Bound states of a waveguide link with two leads

· · · · A · ↑
· · B · C D E
· · F G H · ·
· I J K · · ·
← L · M N · ·

A to N are unit squares. Each arrow continues its row or column to infinity. With hard walls, bound the eigenvalues λₙ of −∇² below the continuum.

Bounds are rounded outwards (lower ones down, upper ones up). Gaps and binding energies come from the printed numbers.

The leads are 1 wide, so the continuum's edge is π² = 9.869604. Cutting off the leads and separating these pieces, with Neumann conditions on all sides that aren't entirely wall, can only lower any level that lies below the edge:

piece | size | hard on | levels/π²
A, B | 1×1 | left, right, top | too high: 1 + (1/2)² = 5/4
C | 1×1 | left | (1/2)² + 0 = 1/4; too high: (1/2)² + 1 = 5/4
D | 1×1 | bottom, top | too high: 0 + 1 = 1
E, L | 1×1 | right, bottom | (1/2)² + (1/2)² = 1/2; too high: (1/2)² + (3/2)² = 5/2
FGH, IJK | 3×1 | left, right | (1/3)² + 0 = 1/9; (2/3)² + 0 = 4/9; too high: 1 + 0 = 1
MN | 2×1 | left, right, bottom | (1/2)² + (1/2)² = 1/2; too high: 1 + (1/2)² = 5/4

With eight values below 1, at most eight levels lie there. Hard walls around FGJK (2×2, with 1/2) prove at least one.

Cut each lead off. A hard wall at the cut raises the levels. A Robin wall with the coefficient κ = √(t − ε), where t is that lead's threshold, can only lower any level that lies below the energy ε. With ε at the edge, finite elements (Lehmann–Goerisch from below, Ritz from above) bracket the count:

lead kept, in widths | Robin levels ≥ | hard levels ≤ | count | time
0 | 4.102, 7.464, 7.692, 8.459, 8.785, 9.570, 10.68 | 4.105, 7.623, 8.751, 8.845, 10.24 | 4 to 6 | 0.7 s
1/2 | 4.103, 7.577, 8.205, 8.781, 9.028, 9.647, 10.65 | 4.105, 7.598, 8.489, 8.790, 9.752, 10.35 | 5 to 6 | 0.7 s
3/2 | 4.103, 7.587, 8.329, 8.784, 9.232, 9.692, 10.51 | 4.105, 7.590, 8.355, 8.786, 9.376, 9.857, 10.72 | 6 | 0.7 s

Putting ε at each level gives the lower bounds below, and trial tails that decay at the rate κ give the upper ones. Binding is the edge minus the upper bound.

n | κ | lower | upper | binding/edge | gap/binding
1 | 2.4 | 4.10401 | 4.10405 | 58.4% | 0.00069%
2 | 1.51 | 7.58785 | 7.58844 | 23.1% | 0.026%
3 | 1.235 | 8.34177 | 8.34196 | 15.5% | 0.012%
4 | 1.041 | 8.78508 | 8.78527 | 11.0% | 0.018%
5 | 0.7584 | 9.29386 | 9.29411 | 5.83% | 0.043%
6 | 0.3607 | 9.73899 | 9.73940 | 1.32% | 0.31%

So exactly six levels lie below the edge. The maps give the trial probabilities in percent (uncertified), with the sign of ψ, or ± where both signs matter.

n = 1, with under 1% in the leads:
 ·  ·  · <1  ·  ·
 ·  1  · <1 <1 <1
 · 24 24  1  ·  ·
 1 24 24  ·  ·  ·
<1  ·  1 <1  ·  ·

n = 2, with under 1% in the leads:
  ·   ·   ·  +5   ·   ·
  ·  <1   · +47 +13  +2
  ·  −1  +6 +20   ·   ·
 −2  −3  <1   ·   ·   ·
 −1   ·  <1  <1   ·   ·

n = 3, with 8% in the leads:
  ·   ·   ·  +1   ·   ·
  ·  <1   ·  +5  +2  +1
  ·  ±1  −6  <1   ·   ·
+32 +14  −3   ·   ·   ·
+26   ·  −1  <1   ·   ·

n = 4, with under 1% in the leads:
  ·   ·   ·  <1   ·   ·
  ·  −4   ·  <1  <1  <1
  · −20  −5  <1   ·   ·
 <1  ±3 +29   ·   ·   ·
 <1   · +32  +7   ·   ·

n = 5, with 29% in the leads:
  ·   ·   ·  <1   ·   ·
  ·  <1   ·  ±1 +12 +37
  ·  +2  −5  −6   ·   ·
 −1  +2  ±1   ·   ·   ·
 −4   ·  <1  <1   ·   ·

n = 6, with 34% in the leads:
  ·   ·   ·  −3   ·   ·
  ·  <1   ·  −9  ±2  +7
  ·  −3 +15  +4   ·   ·
 ±1 −10  ±2   ·   ·   ·
+10   ·  <1  <1   ·   ·